Ground-space overlaps and the gap of a 4-state chain with a matrix-product ground state

On an infinite chain with the states |0⟩, |1⟩, |2⟩, |3⟩, Ω has amplitudes ⋯A(s₁)A(s₂)⋯, where
A(0) = [[0,1], [0,2]]
A(1) = [[2,−1], [0,−2]]
A(2) = [[0,2], [1,1]]
A(3) = [[2,0], [1,−1]]
In H = Σhᵢ, each h projects 2 adjacent sites on the kernel of their density matrix in Ω. Bound the bulk gap Δ.

All bounds are rounded outwards (lower ones down, upper ones up). Percentages come from the printed bounds.

The entries of A(s₁)A(s₂) give the 2-site states that occur in Ω:
(1,1): |02⟩ + |03⟩ + 4|11⟩ − |12⟩ + 3|13⟩ + 2|22⟩ + 2|23⟩ + 4|31⟩ + 4|33⟩
(1,2): 2|00⟩ − 2|01⟩ + |02⟩ − |03⟩ + 3|12⟩ + |13⟩ + 4|20⟩ − 4|21⟩ + 2|22⟩ − 2|23⟩ + 2|30⟩ − 2|31⟩ + 4|32⟩
(2,1): 2|02⟩ + 2|03⟩ − 2|12⟩ − 2|13⟩ + 2|21⟩ + |22⟩ + 3|23⟩ + 2|31⟩ − |32⟩ + |33⟩
(2,2): 4|00⟩ − 4|01⟩ + 2|02⟩ − 2|03⟩ − 4|10⟩ + 4|11⟩ − 2|12⟩ + 2|13⟩ + 3|20⟩ − 3|21⟩ + 3|22⟩ − |23⟩ − |30⟩ + |31⟩ + |32⟩ + |33⟩
They span 4 of 16 dimensions. Products of length 1 span all 2×2 matrices and 2 sites have exactly 4 zero-energy states. So on any longer stretch those differ only by their end indices, and Ω is the infinite chain's only one.

Lower bounds. Let εₘ be the least nonzero level of m consecutive terms with open ends. Terms more than 1 apart commute, so their products are ≥ 0, and ‖h‖ ≤ 1. Squaring the block and adding its translates, as Knabe did, then gives Δ ≥ (mεₘ − 1)/(m − 1), which no length below makes positive. A semidefinite program also finds a γ for which H² − γH splits into positive m-term pieces and positive distant products, so Δ ≥ γ.
m | largest matrix | εₘ ≥ | unknowns in the program | γ | seconds
2 | 64 | 0.1129 | 78 | fails (≈ −0.042) | 0.03
3 | 256 | 0.1034 | 1830 | 0.0247 | 5
4 | 1024 | 0.0800 | – | not run | 1

The transfer map E(X) = ΣA(s)XA(s)ᵀ is [[8,−2,−2,6], [2,−6,2,6], [2,2,−6,6], [2,0,0,10]] on X₁₁,X₁₂,X₂₁,X₂₂. From (x + 8)(x − 12)(x² − 2x − 20) = 0 its top eigenvalue is λ = 12, with left eigenvector L = [[8,−1], [−1,18]] and right R = [[2,1], [1,2]]. The next in modulus is −8, so the correlation length is 2.47.

Inner products of n-site ground states are entries of Eⁿ:
E²: [[68,−8,−8,84], [20,36,−28,48], [20,−28,36,48], [36,−4,−4,112]]
E³: [[680,−104,−104,1152], [272,−312,200,648], [272,200,−312,648], [496,−56,−56,1288]]
E⁴: [[7328,−944,−944,14352], [3248,1728,−2368,7440], [3248,−2368,1728,7440], [6320,−768,−768,15184]]
They fix δ = ‖G_XY G_YZ − G_XYZ‖, where G projects on the zero-energy states of adjacent stretches X, Y, Z. Following Fannes, Nachtergaele and Werner, cover the chain by blocks XY of m terms, s = |X| = |Z| sites apart. Each is at least εₘ(1 − G), and those projectors add up to an operator with gap at least 1 − 2δ. Averaging over the s placements gives Δ ≥ (s/m)εₘ(1 − 2δ):
2+1+2 sites: δ ≤ 0.859, no bound
2+2+2 sites: δ ≤ 0.422, Δ ≥ (2/3)·0.1034·0.156 ≥ 0.0107
3+2+3 sites: δ ≤ 0.462, Δ ≥ (3/4)·0.0800·0.076 ≥ 0.00456
Nachtergaele's martingale method instead sorts an excitation by the leftmost site Z at which it leaves the ground space. If YZ has n sites and m terms, X is infinite and δ√n < 1, then Δ ≥ εₘ(1 − δ√n)²/m:
∞+2+1 sites: δ ≤ 0.384, δ√3 ≤ 0.666, Δ ≥ 0.1129·0.334²/2 ≥ 0.00629
∞+3+1 sites: δ ≤ 0.305, δ√4 ≤ 0.61, Δ ≥ 0.1034·0.39²/3 ≥ 0.00524
∞+4+1 sites: δ ≤ 0.171, δ√5 ≤ 0.383, Δ ≥ 0.0800·0.617²/4 ≥ 0.00761

One site has density matrix [[152,−140,129,−23], [−140,192,−103,85], [129,−103,160,28], [−23,85,28,96]]/600. A single mode Σₓe^(ikx)(Oₓ − ⟨O⟩)Ω is orthogonal to Ω, so Δ is at most its energy f/S, where f and S are the Fourier sums over all x of ⟨O₀†HOₓ⟩ and of the connected Cₓ = ⟨O₀†Oₓ⟩. Cₓ and S come from unrounded values. The 9 best distinct bounds from the |s⟩⟨t|, with k the best multiple of π/2 or π/3 for each O:
O | ⟨O⟩ | C₀, C₁, C₂ | f | k | S | Δ ≤
|0⟩⟨0| | 19/75 | 0.189, 38/1875, 0.00971 | 0.2711 − 0.03951 cos k | 0 | 0.2658 | 0.872
|1⟩⟨2| | −103/600 | 0.237, −0.0382, 0.0384 | 0.264 + 0.00399 cos k | π | 0.519 | 0.501
|1⟩⟨3| | 17/120 | 403/2880, −29/4800, 0.0168 | 0.1555 − 0.008031 cos k | π | 0.2442 | 0.670
|2⟩⟨1| | −103/600 | 0.291, −0.0382, 0.0384 | 0.3604 + 0.04151 cos k | π | 0.5728 | 0.557
|2⟩⟨3| | 7/150 | 0.158, −79/3750, 0.0245 | 0.1877 + 0.0002994 cos k | π | 0.3398 | 0.552
|3⟩⟨0| | −23/600 | 0.252, 69/40000, 0.00828 | 0.2660 + 0.007355 cos k | π | 0.3037 | 0.852
|3⟩⟨1| | 17/120 | 0.300, −29/4800, 0.0168 | 0.3428 − 0.008442 cos k | π | 0.4042 | 0.869
|3⟩⟨2| | 7/150 | 0.264, −79/3750, 0.0245 | 0.274 + 0.00241 cos k | π | 0.446 | 0.609
|3⟩⟨3| | 4/25 | 84/625, 0.0216, 0.0107 | 0.1646 + 0.005392 cos k | 0 | 0.2171 | 0.784
Optimizing a plane wave of one tensor that replaces the A's on 1, 2, 3, 4 sites (12, 48, 192, 768 parameters, 4 s) gives Δ ≤ 0.0299, 0.0295, 0.0294, 0.0293 at k = π.

So 0.0247 ≤ Δ ≤ 0.0293, a width of 16% of the upper bound. Overlapping blocks reach 37% of the upper bound, and the martingale method 26%.